Effective mass along ∇x from the ground state's density, in a hexagonal lattice with space group P6̄2c

In the infinite continuum, H = −∇² + (∇²√ρ)/√ρ has ground state √ρ, where

ρ = 1 + 0.35 C₁ − 0.25 C₂
C₁ = [sin x − sin y − sin(x − y)] sin z
C₂ = sin(2x − y) − sin(x − 2y) − sin(x + y)

The coordinates are the phases of the reciprocal basis vectors, in which ∇² = ∂x² + ∂x∂y + ∂y² + 1.5∂z². For small k along ∇x the lowest band is φ|k|². Bound φ = m/m*, which is also a mean-field condensate's superfluid fraction at this density.

Bounds are rounded outwards (lower ones down, upper ones up). Percentages come from the printed numbers.

For periodic u, the state √ρ exp(iκ(x + u)) has energy κ²J, where J = ⟨ρ|∇(x + u)|²⟩ is a mean over the cell. The best u is exact to order κ², so φ = min J. Subdividing the cell proves 0.09 ≤ ρ ≤ 1.91, so φ ≥ 0.09. By Cauchy–Schwarz, any conserved current also gives a lower bound. A uniform one gives φ ≥ 1/⟨1/ρ⟩ ≥ 0.74. At fixed x, ρ averages to 1, so no u(x) improves on φ ≤ 1.

Any u has a residual r = ∇·ρ∇(x + u), and correcting it would lower J by exactly ⟨r (−∇·ρ∇)⁻¹ r⟩. Replacing ρ there by its extremes puts the minimum between J − R/0.09 and J − R/1.91, where R = ⟨r (−∇²)⁻¹ r⟩. These 21 waves are needed, with −∇²f = tf:

wave | t | mean square
f₁ = cos x sin z | 2.5 | 1/4
f₂ = cos y sin z + cos(x − y) sin z | 2.5 | 1/2
f₃ = cos(2x − y) − cos(x + y) | 3 | 1
f₄ = sin x | 1 | 1/2
f₅ = sin y + sin(x − y) | 1 | 1
f₆ = sin y sin z − sin(x − y) sin z | 2.5 | 1/2
f₇ = sin(2x − y) + sin(x + y) | 3 | 1
f₈ = sin 2x | 4 | 1/2
f₉ = sin 2y + sin(2x − 2y) | 4 | 1
f₁₀ = sin 2y sin z − sin(2x − 2y) sin z | 5.5 | 1/2
f₁₁ = sin x cos 2z | 7 | 1/4
f₁₂ = sin y cos 2z + sin(x − y) cos 2z | 7 | 1/2
f₁₃ = sin(3x − y) sin z − sin(2x + y) sin z | 8.5 | 1/2
f₁₄ = sin(3x − 2y) sin z − sin(x + 2y) sin z | 8.5 | 1/2
f₁₅ = sin(2x − 3y) sin z + sin(x − 3y) sin z | 8.5 | 1/2
f₁₆ = sin 3x | 9 | 1/2
f₁₇ = sin 3y + sin(3x − 3y) | 9 | 1
f₁₈ = sin(2x − y) cos 2z + sin(x + y) cos 2z | 9 | 1/2
f₁₉ = sin 2x cos 2z | 10 | 1/4
f₂₀ = sin 2y cos 2z + sin(2x − 2y) cos 2z | 10 | 1/2
f₂₁ = sin(4x − 2y) + sin(2x + 2y) | 12 | 1

∇x·∇C₁ = f₁ − 0.5 f₂ and ∇x·∇C₂ = 1.5 f₃. So u = 0 has r = 0.35 f₁ − 0.175 f₂ − 0.375 f₃ and R = 0.35²×(1/4)/2.5 + 0.175²×(1/2)/2.5 + 0.375²×1/3 ≈ 0.06525, giving 0.275 ≤ φ ≤ 0.966, which gains nothing from below. Next vary u in f₁, f₂ and f₃.

−∇·(C₁∇f₁) = (1/8) f₅ − (3/8) f₇ + (1/2) f₈ − (7/8) f₁₂ + (9/8) f₁₈ − (5/4) f₁₉
−∇·(C₂∇f₁) = −(1/2) f₆ + (5/4) f₁₀ + 2 f₁₃
−∇·(C₁∇f₂) = −(1/4) f₄ + (1/8) f₅ + (3/8) f₇ − (1/2) f₉ + (7/4) f₁₁ − (7/8) f₁₂ − (9/8) f₁₈ + (5/4) f₂₀
−∇·(C₂∇f₂) = (1/2) f₆ − (5/4) f₁₀ + 2 f₁₄ − 2 f₁₅
−∇·(C₁∇f₃) = (3/4) f₆ − (3/2) f₁₀ + (9/4) f₁₃ − (9/4) f₁₄
−∇·(C₂∇f₃) = (3/4) f₇ − (9/2) f₁₆ − (9/4) f₁₇ + 3 f₂₁

With coefficients c₁, c₂ and c₃, J = 1 − 0.175 c₁ + 0.175 c₂ + 0.75 c₃ + 0.625 c₁² + 1.25 c₂² + 3 c₃². Near its minimum, u = 0.14 f₁ − 0.07 f₂ − 0.12 f₃ has J ≈ 0.9348 and
r = −0.015 f₃ − 0.006125 f₄ − 0.0030625 f₅ + 0.00525 f₆ + 0.0050625 f₇ − 0.0245 f₈ − 0.01225 f₉ + 0.002625 f₁₀ + 0.042875 f₁₁ + 0.0214375 f₁₂ + 0.1645 f₁₃ − 0.1295 f₁₄ + 0.035 f₁₅ + 0.135 f₁₆ + 0.0675 f₁₇ − 0.0826875 f₁₈ + 0.06125 f₁₉ + 0.030625 f₂₀ − 0.09 f₂₁.
Then R ≈ 0.00569 (its largest parts being 28% from f₁₃, 18% from f₁₆ and 17% from f₁₄), so 0.871 ≤ φ ≤ 0.932. The best u has the symmetry of ∇x·∇ρ, and all such waves up to a cutoff give:

symmetrized waves in u | J ≤ | φ ≥ | φ ≤ | width/(1 − φ) | time
9 with t ≤ 3 | 0.935 | 0.869 | 0.932 | 86% | 0.7 ms
28 with t ≤ 7 | 0.935 | 0.870 | 0.932 | 85% | 0.6 ms
64 with t ≤ 13.5 | 0.9281 | 0.9187 | 0.9276 | 12% | 1 ms
145 with t ≤ 25 | 0.9271 | 0.9251 | 0.9270 | 2.6% | 2 ms
326 with t ≤ 43 | 0.92682 | 0.92650 | 0.92681 | 0.42% | 7 ms
568 with t ≤ 64 | 0.926778 | 0.926717 | 0.926775 | 0.079% | 18 ms

So 1.079010 ≤ m*/m ≤ 1.079079. Second order in ρ − 1 gives 1 − 0.06525, which is provably too high, by about 11% of 1 − φ. Along ∇z, φ lies in [0.9363, 0.9364], so that direction is lighter.

Changing the modulation gives:

ρ | second order | certified φ
1 + 0.175 C₁ − 0.125 C₂ | 0.9837 | [0.9832, 0.9833]
1 − 0.25 C₂ | 0.9531 | [0.9500, 0.9501]
1 + 0.35 C₁ | 0.9816 | [0.9802, 0.9804]